Temple and Schur bounds for Cu₆ as a strip of 4 edge-sharing triangles

All 6 sites are Cu²⁺ (s = 1/2). H = Σ J Sᵢ·Sⱼ over 9 bonds (model values, cm⁻¹):
J = 60 on 2–3, 3–4, 4–5, 5–6
J = 50 on 1–2
J = −10 on 1–3, 2–4, 3–5, 4–6
Bound E(S), the lowest energy of total spin S, and find the ground state's spin.

Bounds are rounded outwards (lower ones down, upper ones up), and the squared elements w and the terms of Schur's sum are rounded up. Errors and differences come from the printed numbers.

With S(…) summing spins, H is H₀ = −10 S₁·S₃ + 50 S(1,3)·S₂ − 10 S₄·S₆ + 60 S(4,6)·S₅ plus V = 10 S₂·S₃ − 10 S₂·S₄ + 60 S₃·S₄ − 10 S₃·S₅. If S(1,3), S(1,2,3), S(4,6) and S(4,5,6) have spins a, b, c and d, H₀ has Kambe's levels ε = −30 a(a+1) + 25 b(b+1) − 35 c(c+1) + 30 d(d+1) − 26.25. Piece by piece,
  10 S₃·S(2,4) ≥ −10×(1/2)×(1 + 1) = −10
  −10 S₂·S₄ ≥ −10×(1/2)×(1/2) = −2.5
  50 S₃·S₄ ≥ −50×(1/2)×(1/2 + 1) = −37.5
  −10 S₃·S₅ ≥ −10×(1/2)×(1/2) = −2.5
Pairs in several pieces get their full J: 50 + 10 = 60 on 3–4. So V ≥ −10 − 2.5 − 37.5 − 2.5 = −52.5.

By Weyl, a sector's nth level is at least its nth ε − 52.5; ρ is this bound for n = 2. Its first Kambe state has ⟨H⟩ = η ≥ E, where each bond of V adds J × projection factors × the dot product of the groups it joins. V's squared elements w to other states follow from 6j symbols, and only nonzero ones are listed. Temple gives E ≥ η − Σw/(ρ − η) if η < ρ. The Schur complement gives E ≥ L if L < ρ and Σ w/(ε − 52.5 − L) ≤ η − L.

S = 0, 5 multiplets: (a, b, c, d) = (1, 1/2, 1, 1/2) at ε = −115, (0, 1/2, 1, 1/2) at −55, (1, 1/2, 0, 1/2) at −45, (0, 1/2, 0, 1/2) at 15, …
  η = −115 + 10×(1/2)×(−1) − 10×(−1/3)×(2/3)×(−3/4) + 60×(2/3)×(2/3)×(−3/4) − 10×(2/3)×(−1/3)×(−3/4) = −430/3, between −143.334 and −143.333, and ρ = −107.5.
  To (0, 1/2, 1, 1/2) at −55: w = (3×10 − 2×60 − 10)²×1/48 < 208.4
  To (1, 1/2, 0, 1/2) at −45: w = (−10 − 2×60)²×1/48 < 352.1
  To (0, 1/2, 0, 1/2) at 15: w = 60²×1/16 = 225
  To (1, 3/2, 1, 3/2) at 50: w = (−2×10 − 60 − 2×10)²×1/72 < 138.9
  Temple: E ≥ −143.334 − 924.4/35.833 ≥ −169.14, worse than Weyl's −167.5.
  Schur: L = −156.38 works, as 208.4/48.88 + 352.1/58.88 + 225/118.88 + 138.9/153.88 ≤ 4.264 + 5.98 + 1.893 + 0.903 = 13.04 ≤ 13.046.

S = 1, 9 multiplets: (a, b, c, d) = (1, 1/2, 1, 1/2) at ε = −115, (0, 1/2, 1, 1/2) at −55, (1, 1/2, 0, 1/2) at −45, (1, 3/2, 1, 1/2) at −40, …
  η = −115 + 10×(1/2)×(−1) − 10×(−1/3)×(2/3)×(1/4) + 60×(2/3)×(2/3)×(1/4) − 10×(2/3)×(−1/3)×(1/4) = −1010/9, between −112.2223 and −112.2222, and ρ = −107.5.
  To (0, 1/2, 1, 1/2) at −55: w = (9×10 + 2×60 + 10)²×1/432 < 112.04
  To (1, 1/2, 0, 1/2) at −45: w = (−10 − 2×60)²×1/432 < 39.121
  To (1, 3/2, 1, 1/2) at −40: w = (−4×10 − 2×60 − 10)²×1/162 < 178.4
  To (1, 1/2, 1, 3/2) at −25: w = (−10 − 2×60 − 4×10)²×1/162 < 178.4
  To (0, 1/2, 0, 1/2) at 15: w = 60²×1/144 = 25
  To (1, 3/2, 0, 1/2) at 30: w = (−2×10 − 60)²×1/54 < 118.52
  To (0, 1/2, 1, 3/2) at 35: w = (60 + 2×10)²×1/54 < 118.52
  To (1, 3/2, 1, 3/2) at 50: w = (−2×10 − 60 − 2×10)²×5/648 < 77.161
  Temple: E ≥ −112.2223 − 847.162/4.7222 ≥ −291.63, worse than Weyl's −167.5.
  Schur: L = −129.73 works, as 112.04/22.23 + 39.121/32.23 + 178.4/37.23 + 178.4/52.23 + 25/92.23 + 118.52/107.23 + 118.52/112.23 + 77.161/127.23 ≤ 5.0401 + 1.2139 + 4.7919 + 3.4157 + 0.2711 + 1.1053 + 1.0561 + 0.6065 = 17.5006 ≤ 17.5077.

Diagonalization certifies −150.879 ≤ E(0) ≤ −150.878. Errors from that upper end, relative to η − E ≈ −143.333 + 150.878 = 7.545, with Schur and Ritz keeping the lowest Kambe states exactly:
  Weyl: ≥ −167.5 (220%)
  Temple: ≥ −169.14 (242%)
  1 state: ≥ −156.38 (73%), ≤ −143.333 (100%)
  2 states: ≥ −155.32 (59%), ≤ −145.51 (71%)
  3 states: ≥ −151.23 (4.7%), ≤ −149.70 (16%)
  4 states: ≥ −150.960 (1.1%), ≤ −150.58 (3.9%)
Second-order perturbation theory, −143.333 − 208.4/60 − 352.1/70 − 225/130 − 138.9/165 ≈ −154.41, is too low by 47% of η − E.

For other spins Weyl gives E(2) ≥ −92.5 from (1, 3/2, 1, 1/2), E(3) ≥ −2.5 from (1, 3/2, 1, 3/2). So S = 0 is lowest, by between −129.73 + 150.878 = 21.148 and −112.2222 + 150.879 = 38.6568 cm⁻¹.